Bounds on the spread of a 1b₂ hole in H₂BCN

H₂BCN is planar (yz), with B–C–N in that order along the twofold axis z. It has B–H = 1.20 Å, B–C = 1.53 Å, C–N = 1.16 Å and ∠HBC = 119°. Ĥ is the Coulomb Hamiltonian of 8 electrons (12 more are frozen) in 9 orbitals: 1b₂² 7a₁² 1b₁² 2b₂² of Hartree–Fock (RHF) in cc-pVDZ, and the lowest 5 of the 7 virtual combinations closest to the STO-3G space. Its rounded integrals define a finite-basis problem, not the continuum one. Energies are in eV, with totals counted from E(RHF) = −118.152 Eh. The Fock levels are 1b₂ −15.31 (40% on B), 7a₁ −15.26 (64% on N), 1b₁ −13.25 (50% on C), 2b₂ −12.75 (48% on N), 2b₁ 3.00 (74% on B), 3b₂ 7.78 (49% on C), 3b₁ 10.41 (45% on C), 8a₁ 14.84 (50% on B) and 9a₁ 16.48 (53% on B). Percentages are uncertified weights of orbitals on sets of like atoms and, below, of vectors in excitations i → a of the RHF determinant (only the largest are listed).

ψ is the lowest of 1386 ¹A₁ states (in C₂v). An electron is suddenly removed from 1b₂. Bound the probability F(t) that the ion is left less than t above ψ, from k Lanczos steps on the normalized hole state. Their diagonal and off-diagonal elements a_k and b_k are fixed by its first 2k energy moments (ψ comes from an untimed, verified diagonalization). Bounds are rounded outwards. Widths are taken from the printed bounds; other table entries, intermediate steps and diagnostics use unrounded values.

The 1b₂ spin orbital has occupation 0.9922, and its hole spreads over 1524 ²B₂ states with mean a₁ = 15.484, against Koopmans' 15.31. The variance, b₁² = 2.915², is 18% 7a₁ 2b₂ → 8a₁, 16% 1b₁ 2b₂ → 2b₁ and 12% 1b₂ 7a₁ → 9a₁. By Cantelli, F(11) ≤ 2.915²/(2.915² + 4.484²) ≈ 0.298 and F(23) ≥ 7.516²/(2.915² + 7.516²) ≈ 0.869.

With a₂ = 33.225 and b₂ = 8.465, the orthonormal polynomials at t = 17 are p₁ = 1.516/2.915 = 0.5201 and p₂ = (−16.225×0.5201 − 2.915)/8.465 = −1.3412. So a line at 17 can hold at most 1/(1 + 0.5201² + 1.3412²) ≈ 0.326. It does so when the Lanczos matrix is extended to 3×3 with the diagonal element 17 − 8.465×0.5201/(−1.3412) ≈ 20.3, which gives the rounded weights 0.6604 at 14.3, 0.3258 at 17 and 0.0137 at 37.7. By the Chebyshev–Markov–Stieltjes inequalities, its weight below t, without and with that line, encloses the true one: F(17) is in [0.660, 0.987]. No gap is needed.

The chain goes on with (a, b) = (39.0, 18.4), (56.6, 24.5), …, and 32 steps take 100 ms. The table bounds F(t), and its last row the most that any cell of a fine partition of the energy axis can hold:
t | k = 1 | k = 2 | k = 4 | k = 8 | k = 16 | k = 32
11 | [0, 0.298] | [0, 0.059] | [0, 0.013] | [0, 0.003] | [0, 0.001] | [0, 0.001]
13 | [0, 0.580] | [0, 0.219] | [0, 0.073] | [0, 0.026] | [0, 0.022] | [0.016, 0.017]
14 | [0, 0.795] | [0, 0.522] | [0, 0.287] | [0, 0.160] | [0.011, 0.043] | [0.016, 0.017]
15 | [0, 0.974] | [0, 0.974] | [0.006, 0.966] | [0.058, 0.950] | [0.209, 0.945] | [0.940, 0.942]
16 | [0.030, 1] | [0.330, 0.986] | [0.616, 0.973] | [0.728, 0.963] | [0.923, 0.945] | [0.941, 0.942]
17 | [0.212, 1] | [0.660, 0.987] | [0.818, 0.976] | [0.852, 0.969] | [0.936, 0.946] | [0.941, 0.942]
19 | [0.592, 1] | [0.863, 0.988] | [0.908, 0.981] | [0.914, 0.978] | [0.940, 0.953] | [0.941, 0.947]
23 | [0.869, 1] | [0.940, 0.992] | [0.945, 0.990] | [0.954, 0.986] | [0.967, 0.984] | [0.973, 0.982]
any one line | ≤ 1 | ≤ 0.99 | ≤ 0.97 | ≤ 0.94 | ≤ 0.93 | ≤ 0.93

Diagonalization (uncertified) finds the main lines 0.017 at 12.77 (90% 2b₂ hole), 0.92 at 14.92 (87% 1b₂ hole), 0.018 at 20.54 (43% 1b₂ 1b₁ → 2b₁) and 0.011 at 22.22 (42% 2b₂² → 3b₂). By k = 32, at least 7% of the 1b₂ hole is provably outside its strongest line.

For each hole, the same bounds on F at a window's two ends bound the weight in it:
hole | occupation | a₁ | b₁ | k | heaviest Ritz line | window | weight in it
1b₂ | 0.992 | 15.48 | 2.92 | 32 | 0.925 at 14.92 | 13 to 17 | [0.924, 0.925]
7a₁ | 0.997 | 15.35 | 3.35 | 32 | 0.957 at 14.68 | 13 to 17 | [0.957, 0.958]
1b₁ | 0.967 | 14.27 | 2.92 | 32 | 0.971 at 13.80 | 12 to 16 | [0.970, 0.971]
2b₂ | 0.977 | 13.42 | 3.42 | 32 | 0.950 at 12.77 | 11 to 15 | [0.961, 0.963]